Whole electrons as constraints: AlN⁻ as its bond stretches, (7e, 7o)

The bond length is set to r = 1.71, 3.4, 4.3 and 5.5 Å. At each point H is the Coulomb Hamiltonian of 7 electrons in the 7 active orbitals of a ²B₁ CASSCF/def2-SVP solution, with 7 inner orbitals (5 a₁, 1 b₁, 1 b₂) kept full. The orbitals are instead those of ²A₁ at 1.71 Å. This finite model is defined by its integrals in double precision, and its lower bounds say nothing about the continuum.

The active orbitals are rotated to diagonalize their Löwdin population on one side of the bond, A (N), assigned to A if that exceeds ½, and made natural within each side. At 5.5 Å, A has orbitals 1, 2 and 3 of these (C2v labels):
1 (a₁): N 2pσ
2 (b₂): N 2pπ
3 (b₁): N 2pπ
4 (a₁): Al 3sσ
5 (b₂): Al 3pπ
6 (a₁): Al 3pσ
7 (b₁): Al 3pπ

E(r) is H's lowest doublet eigenvalue, in millihartree (mEh) from −296.229 hartree, and the stretching energy is E(5.5 Å) − E(1.71 Å). Do the density-matrix lower bounds share out fractions of an electron, and what does it buy to forbid that?

Energy bounds are rounded outwards (lower ones down, upper ones up). The gaps and percentages that follow come from the printed numbers.

⟨H⟩ is linear in the one- and two-electron density matrices (the moments), so its minimum under conditions that every state obeys is a lower bound, here certified in interval arithmetic. The minimizing moments are called the optimum. With annihilators a, occupations n = a†a and their total N, ⟨B†B⟩ ≥ 0 for any linear combination B of monomials aa (D), a†a† (Q) or a†a (G). For aaa (T1) or a†aa (T2), the three-electron terms cancel in ⟨B†B + BB†⟩ ≥ 0. With S_z = S = 1/2, the sum rules are ⟨X(N↑ − 4)⟩ = ⟨X(N↓ − 3)⟩ = ⟨XS₊⟩ = 0 for X = 1 or a†a.

A count K, meaning a sum of occupations with integer coefficients, has integer eigenvalues, so ⟨(K − j)(K − j − 1)⟩ ≥ 0 for every whole j. This cut is linear in the moments. It says that if ⟨K⟩ has the fractional part f, then K's variance is at least f(1 − f), where G only asks for 0.

Full CI gives a numerically exact trial state Ψ, and a stretching energy of 113.533 mEh. Each lower bound below is followed by its gap to the trial energy, as a share of that. N_A counts the active electrons on A, and is listed by its mean and variance (rounded and uncertified). A ! marks a variance that no state could have.
r | E ≤ | N_A in Ψ | E ≥ by DQG | its N_A | E ≥ by DQG+T1+T2 | its N_A
1.71 Å | 0.344 | 3.787, 0.512 | −15.47 (14%) | 3.787, 0.441 | −1.106 (1.3%) | 3.785, 0.498
3.4 Å | 103.17 | 3.156, 0.149 | 85.46 (16%) | 3.252, 0.110 ! | 99.95 (2.8%) | 3.208, 0.126 !
4.3 Å | 111.238 | 3.033, 0.035 | 96.06 (13%) | 3.184, 0.029 ! | 106.42 (4.2%) | 3.156, 0.033 !
5.5 Å | 113.877 | 3.002, 0.002 | 96.58 (15%) | 3.195, 0.002 ! | 106.93 (6.1%) | 3.183, 0.007 !
So at 5.5 Å, DQG and DQG+T1+T2 share the charge between the sides as no state or mixture of states could.

At 5.5 Å, Ψ has the leading weights |1112110⟩ 0.9731, |1110112⟩ 0.0245, |2112100⟩ 0.0021 (digits are occupations), and the mean occupations 1.00, 1.00, 1.00, 1.95, 1.00, 1.00, 0.05. The DQG optimum has 1.03, 1.10, 1.07, 1.88, 0.92, 0.89, 0.12. A search over coefficients 0 and ±1 now adds, at first one at a time, cuts that are violated by over 0.001 (n with no arrow counts both spins). Each line describes the optimum under the cuts above it, only the first few are shown, and a sum marked ≈ was taken before rounding. From DQG, each line's cut is the best of up to six tried, except an opening one for N_A.

From DQG, where E ≥ 96.58:
K = N_A = n₁ + n₂ + n₃ has the mean 1.025 + 1.103 + 1.066 ≈ 3.195 and, from its terms' variances and covariances, the variance 0.025 + 0.093 + 0.062 + 2(−0.027 + 0.005 − 0.067) ≈ 0.002, below 0.195×0.805 = 0.157 (in Ψ, 3.002 and 0.002). Imposing ⟨(K − 3)(K − 4)⟩ ≥ 0 gives E ≥ 108.77, with 70% of the gap closed.
K = n₄↑ + n₆↓ + n₇↑ − n₄↓ − n₇↓ has the mean 0.637 and the variance 0.170, below 0.637×0.363 = 0.231 (in Ψ, 0.665 and 0.223). Imposing ⟨K(K − 1)⟩ ≥ 0 gives E ≥ 108.81, with 71% of the gap closed so far.
K = n₄↑ + n₅↓ + n₇↑ − n₄↓ − n₇↓ has the mean 0.643 and the variance 0.155, below 0.643×0.357 = 0.230 (in Ψ, 0.667 and 0.222). Imposing ⟨K(K − 1)⟩ ≥ 0 gives E ≥ 108.88, with 71% of the gap closed so far.

From DQG+T1+T2, where E ≥ 106.93:
K = N_A = n₁ + n₂ + n₃ has the mean 3.183 and the variance 0.007, below 0.183×0.817 = 0.150 (in Ψ, 3.002 and 0.002). Imposing ⟨(K − 3)(K − 4)⟩ ≥ 0 gives E ≥ 113.845, with 99.5% of the gap closed.

At 3.4 Å, the orbitals are 1 [N 2pσ, a₁], 2 [N 2pπ, b₂], 3 [N 2pπ, b₁], 4 [Al 3sσ, a₁], 5 [Al 3pπ, b₂], 6 [Al 3pσ, a₁] and 7 [Al 3pπ, b₁], with the first 3 on A. Ψ has the leading weights |1112110⟩ 0.802, |2112100⟩ 0.146, |1110112⟩ 0.021, |1212010⟩ 0.0096, and the mean occupations 1.15, 1.01, 1.00, 1.94, 0.99, 0.86, 0.05. The DQG optimum has 1.20, 1.04, 1.01, 1.88, 0.97, 0.78, 0.13.

From DQG, where E ≥ 85.46:
K = N_A = n₁ + n₂ + n₃ has the mean 1.201 + 1.038 + 1.013 ≈ 3.252 and, from its terms' variances and covariances, the variance 0.170 + 0.040 + 0.016 + 2(−0.039 − 0.021 + 0.002) ≈ 0.110, below 0.252×0.748 = 0.188 (in Ψ, 3.156 and 0.149). Imposing ⟨(K − 3)(K − 4)⟩ ≥ 0 gives E ≥ 89.67, with 24% of the gap closed.
K = n₄↓ + n₆↑ + n₇↓ has the mean 1.294 and the variance 0.175, below 0.294×0.706 = 0.208 (in Ψ, 1.296 and 0.212). Imposing ⟨(K − 1)(K − 2)⟩ ≥ 0 gives E ≥ 89.82, with 25% of the gap closed so far.
K = n₂↓ + n₄↓ − n₄↑ has the mean 0.235 and the variance 0.150, below 0.235×0.765 = 0.180 (in Ψ, 0.210 and 0.170). Imposing ⟨K(K − 1)⟩ ≥ 0 gives E ≥ 89.86, with 25% of the gap closed so far.
K = n₁ + n₄↓ + n₆ has the mean 2.941 and the variance 0.037, below 0.941×0.059 = 0.056 (in Ψ, 2.975 and 0.030). Imposing ⟨(K − 2)(K − 3)⟩ ≥ 0 gives E ≥ 89.91, with 25% of the gap closed so far.

From DQG+T1+T2, where E ≥ 99.95:
K = N_A = n₁ + n₂ + n₃ has the mean 3.208 and the variance 0.126, below 0.208×0.792 = 0.165 (in Ψ, 3.156 and 0.149). Imposing ⟨(K − 3)(K − 4)⟩ ≥ 0 gives E ≥ 100.82, with 27% of the gap closed.

The lower bounds after up to 84 such cuts each (at most 12 a round), with the share of each gap that the cut for N_A alone closes, and that all of them close (– if the search found none violated by over 0.001 at the start, or there was no gap):
r | DQG and cuts | N_A alone | all cuts | DQG+T1+T2 and cuts | N_A alone | all cuts
1.71 Å | −15.30 (14%) | – | 1.1% | −1.106 (1.3%) | – | –
3.4 Å | 90.04 (12%) | 24% (E ≥ 89.67) | 26% | 100.82 (2.1%) | 27% (E ≥ 100.82) | 27%
4.3 Å | 104.12 (6.3%) | 52% (E ≥ 103.91) | 53% | 110.633 (0.53%) | 87% (E ≥ 110.633) | 87%
5.5 Å | 108.95 (4.3%) | 70% (E ≥ 108.77) | 72% | 113.845 (0.028%) | 99.5% (E ≥ 113.845) | 99.5%

At 5.5 Å, DQG with cuts (10 s, the whole search included) is tighter than DQG+T1+T2 without (3.4 s). In this orbital space the stretching energy is at least 96.58 − 0.344 = 96.236 mEh by DQG, and at least 113.845 − 0.344 = 113.501 by DQG+T1+T2 and cuts.